A particle in a polyomino of 16 squares

· · A B C ·
· · D E F G
· H I J K ·
L M N O P ·

A to P are unit squares. Bound the lowest eigenvalue λ of the continuum −∇² in the lettered region, with ψ = 0 on its walls. Which shared edges matter most to the lower bound?

Bounds are rounded outwards (lower ones down, upper ones up). Gaps, losses and percentages come from the printed bounds.

Enlarging the region lowers λ, so the enclosing 6×4 box gives λ ≥ π²(1/36 + 1/16) ≥ 0.8910. Rounding it into a disc of the same area 16 also lowers it (Faber–Krahn), so λ ≥ 2.4048²π/16 ≥ 1.135. Along a wall-to-wall chord of length ℓ, the kinetic energy is at least π²/ℓ² per unit probability. Summed over the axis-parallel chords through a point, 1/ℓ² is 1/25 + 1/16 = 41/400 in N, O and P; 1/16 + 1/16 = 1/8 in D, E, F, I, J and K; 1/16 + 1/9 = 25/144 in A, B and C; 1/25 + 1/4 = 29/100 in M; 1/16 + 1/4 = 5/16 in H; 1/25 + 1 = 26/25 in L; and no less in G. So λ ≥ 41π²/400 ≥ 1.011.

The inscribed 3×4 rectangle ABCDEFIJKNOP gives λ ≤ 25π²/144 ≤ 1.714. A better trial state mixes the normalized ground states of two rectangles, each extended by zero: u₁ on ABCDEFIJKNOP (3×4, level 1.714) and u₂ on HIJKMNOP (4×2, level 3.085). Where they overlap, (∫uᵢuⱼ, ∫∇uᵢ·∇uⱼ) is (0.534, 0.660) for u₁u₂. These are rounded to the safe side, and ψ = 5u₁ + u₂ has ∫ψ² ≥ 31.34 and ∫|∇ψ|² ≤ 52.535, so λ ≤ 1.677.

Hersch's method gives each shared edge its own number p, and adds p∫ψ² over that edge to the energy on one side and −p∫ψ² on the other, which changes nothing in total. Each square then separates into intervals with these Robin coefficients at their ends (∞ at walls), and λ is at least the lowest square's level. The table gives each interval's two coefficients and its ground state, with rounded constants and coordinates measured within the square, and adds up the exact levels, each rounded down.

square | x ends: ground state | y ends: ground state | level ≥
A | (∞, −0.63): sin(1.02x) | (−0.84, ∞): sin(0.682(1−y)) | 1.031 + 0.464 = 1.495
B | (0.63, 0.44): cos(0.987x − 0.57) | (−0.82, ∞): sin(0.722(1−y)) | 0.974 + 0.520 = 1.494
C | (−0.44, ∞): sin(1.23(1−x)) | (−1.01, ∞): sinh(0.173(1−y)) | 1.503 − 0.031 = 1.472
D | (∞, −0.46): sin(1.21x) | (−0.44, 0.84): sin(0.164(1−y) + 0.19) | 1.455 + 0.026 = 1.481
E | (0.46, 0.52): cos(0.951x − 0.45) | (−0.05, 0.82): cos(0.759y + 0.066) | 0.904 + 0.575 = 1.479
F | (−0.52, 2.91): sin(0.693(1−x) + 0.23) | (0.21, 1.01): cos(0.998y − 0.21) | 0.480 + 0.996 = 1.476
G | (−2.91, ∞): sinh(2.89(1−x)) | (∞, ∞): sin(πy) | −8.365 + 9.869 = 1.504
H | (∞, −1.51): sinh(1.30x) | (0.38, ∞): sin(1.78(1−y)) | −1.696 + 3.171 = 1.475
I | (1.51, −0.31): sin(0.719x + 0.44) | (0.61, 0.44): cos(0.979y − 0.56) | 0.517 + 0.959 = 1.476
J | (0.31, 0.59): cos(0.906x − 0.33) | (0.75, 0.05): cos(0.809y − 0.75) | 0.821 + 0.654 = 1.475
K | (−0.59, ∞): sin(1.06(1−x)) | (0.79, −0.21): cos(0.588y − 0.93) | 1.133 + 0.345 = 1.478
L | (∞, −2.91): sinh(2.89x) | (∞, ∞): sin(πy) | −8.365 + 9.869 = 1.504
M | (2.91, −0.81): sinh(0.390x + 0.13) | (∞, −0.38): sin(1.28y) | −0.152 + 1.645 = 1.493
N | (0.81, −0.18): cos(0.631x − 0.91) | (∞, −0.61): sin(1.04y) | 0.398 + 1.082 = 1.480
O | (0.18, 0.69): cos(0.873x − 0.20) | (∞, −0.75): sin(0.845y) | 0.761 + 0.713 = 1.474
P | (−0.69, ∞): sin(0.935(1−x)) | (∞, −0.79): sin(0.777y) | 0.874 + 0.604 = 1.478

Hence λ ≥ 1.472, set by C. Subdividing tightens this. Each row below uses the optimal p on its grid for the lower bound, and Rayleigh–Ritz with piecewise biquadratic functions for the upper one. Graded parts grow as 1:3:5:… from both ends.

parts per side | numbers p | functions | lower | upper | gap/upper | time
1 | 22 | 45 | 1.479 | 1.550 | 4.6% | 8 ms
2 equal | 108 | 217 | 1.503 | 1.542 | 2.5% | 20 ms
4 equal | 472 | 945 | 1.520 | 1.539 | 1.2% | 50 ms
8 equal | 1968 | 3937 | 1.5295 | 1.5373 | 0.51% | 0.2 s
8 graded | 1968 | 3937 | 1.5326 | 1.5366 | 0.26% | 0.2 s
16 graded | 8032 | 16065 | 1.5353 | 1.5365 | 0.078% | 1.1 s

The certificate's 1.472 closes 84% of the gap between Faber–Krahn's 1.135 and the upper bound 1.5365.

The undivided squares give 1.479 with optimal p. Here one edge at a time is held at p = 0, a plain Neumann cut, and the others are re-optimized.

edge | size of its best p | λ ≥ | loss
F–G | 2.91 | 1.341 | 0.138
H–I | 1.51 | 1.348 | 0.131
B–E | 0.83 | 1.372 | 0.107
J–O | 0.75 | 1.372 | 0.107
J–K | 0.58 | 1.397 | 0.082
E–F | 0.52 | 1.412 | 0.067
C–F | 1.01 | 1.418 | 0.061
D–E | 0.46 | 1.422 | 0.057
I–N | 0.61 | 1.427 | 0.052
D–I | 0.44 | 1.444 | 0.035
I–J | 0.31 | 1.445 | 0.034
A–D | 0.84 | 1.451 | 0.028
K–P | 0.79 | 1.453 | 0.026
O–P | 0.69 | 1.460 | 0.019

No other edge costs more than the last row.